A triangle in the magnetic field B = 2

The vertices are (0, 0), (7, 4) and (0, 3). Bound the lowest eigenvalue λ₁ of the continuum (−i∇ − A)², with curl A = B and hard walls.

Bounds, including that on |A|, are rounded outwards (lower ones down, upper ones up). Percentages come from the printed bounds.

The flux is 2×10.5/2π = 3.34 quanta. Take A = B(0.3x − 0.7y + 1.2, 0.3x − 0.3y + 0.1).

corner | A/B | squared
(0, 0) | (1.2, 0.1) | 1.45
(7, 4) | (0.5, 1) | 1.25
(0, 3) | (−0.9, −0.8) | 1.45

So |A| ≤ 1.21B, and by the triangle inequality no √λₙ moves faster than 1.21 per unit of B. If the bound so carried for level n exceeds Ritz value n − 1, Lehmann–Goerisch restores tight lower bounds below n. Each step thus spends at least one level. At B = 0, where Lehmann–Goerisch starts the chain from Liu's bound on a higher level, 2.9161 ≤ λ₁ ≤ 2.9162. Each row carries one bound to the next field, checks it against the Ritz value below it, and encloses λ₁ there.

at the old B | new B | carried bound | Ritz | λ₁
λ₂₅ ≥ 39.13 | 0.02 | (√39.13 − 0.0242)² ≥ 38.82 | λ₂₄ ≤ 38.25 | 2.916 to 2.917
λ₂₄ ≥ 37.62 | 0.04 | (√37.62 − 0.0242)² ≥ 37.32 | λ₂₃ ≤ 36.73 | 2.916 to 2.917
λ₂₂ ≥ 35.72 | 0.14 | (√35.72 − 0.121)² ≥ 34.28 | λ₂₁ ≤ 33.64 | 2.918 to 2.919
λ₂₁ ≥ 33.37 | 0.16 | (√33.37 − 0.0242)² ≥ 33.09 | λ₂₀ ≤ 32.39 | 2.918 to 2.919
λ₂₀ ≥ 32.15 | 0.18 | (√32.15 − 0.0242)² ≥ 31.87 | λ₁₉ ≤ 31.01 | 2.919 to 2.920
λ₁₉ ≥ 30.77 | 0.2 | (√30.77 − 0.0242)² ≥ 30.50 | λ₁₈ ≤ 29.78 | 2.920 to 2.921
λ₁₈ ≥ 29.41 | 0.26 | (√29.41 − 0.0726)² ≥ 28.62 | λ₁₇ ≤ 28.32 | 2.923 to 2.924
λ₁₇ ≥ 28.05 | 0.3 | (√28.05 − 0.0484)² ≥ 27.53 | λ₁₆ ≤ 27.10 | 2.925 to 2.926
λ₁₆ ≥ 26.91 | 0.38 | (√26.91 − 0.0968)² ≥ 25.91 | λ₁₅ ≤ 25.75 | 2.931 to 2.932
λ₁₅ ≥ 25.51 | 0.52 | (√25.51 − 0.1694)² ≥ 23.82 | λ₁₄ ≤ 23.72 | 2.945 to 2.946
λ₁₄ ≥ 23.47 | 0.56 | (√23.47 − 0.0484)² ≥ 23.00 | λ₁₃ ≤ 22.86 | 2.950 to 2.951
λ₁₃ ≥ 22.71 | 0.7 | (√22.71 − 0.1694)² ≥ 21.12 | λ₁₂ ≤ 20.99 | 2.969 to 2.970
λ₁₂ ≥ 20.91 | 0.84 | (√20.91 − 0.1694)² ≥ 19.38 | λ₁₁ ≤ 19.20 | 2.992 to 2.993
λ₁₁ ≥ 19.17 | 0.9 | (√19.17 − 0.0726)² ≥ 18.53 | λ₁₀ ≤ 18.32 | 3.003 to 3.004
λ₁₀ ≥ 18.26 | 1.04 | (√18.26 − 0.1694)² ≥ 16.84 | λ₉ ≤ 16.64 | 3.032 to 3.033
λ₉ ≥ 16.61 | 1.16 | (√16.61 − 0.1452)² ≥ 15.44 | λ₈ ≤ 15.25 | 3.060 to 3.061
λ₈ ≥ 15.23 | 1.34 | (√15.23 − 0.2178)² ≥ 13.57 | λ₇ ≤ 13.51 | 3.108 to 3.109
λ₇ ≥ 13.48 | 1.52 | (√13.48 − 0.2178)² ≥ 11.92 | λ₆ ≤ 11.81 | 3.162 to 3.163
λ₆ ≥ 11.79 | 1.68 | (√11.79 − 0.1936)² ≥ 10.49 | λ₅ ≤ 10.34 | 3.216 to 3.217
λ₅ ≥ 10.32 | 1.86 | (√10.32 − 0.2178)² ≥ 8.968 | λ₄ ≤ 8.851 | 3.283 to 3.284
λ₄ ≥ 8.848 | 2 | (√8.848 − 0.1694)² ≥ 7.868 | λ₃ ≤ 6.853 | 3.33929 to 3.33930

After 21 steps with 726 quintic functions (7.8 s), 3.33929 ≤ λ₁ ≤ 3.33930, a width of 0.0024% of the magnetic shift, which is about 3.33930 − 2.9161 = 0.4232. Also 4.978 ≤ λ₂ ≤ 4.979 and 6.852 ≤ λ₃ ≤ 6.853. The Landau bound λ₁ ≥ B reaches 60% of λ₁, and the diamagnetic bound, which is the field-free 2.9161, reaches 87%. Uncertified, the field-free state has the position covariance C ≈ [0.413, 0.108; 0.108, 0.201], so its shift B² det C/tr C ≈ 0.465 in the best linear gauge is 1.10 times the true one.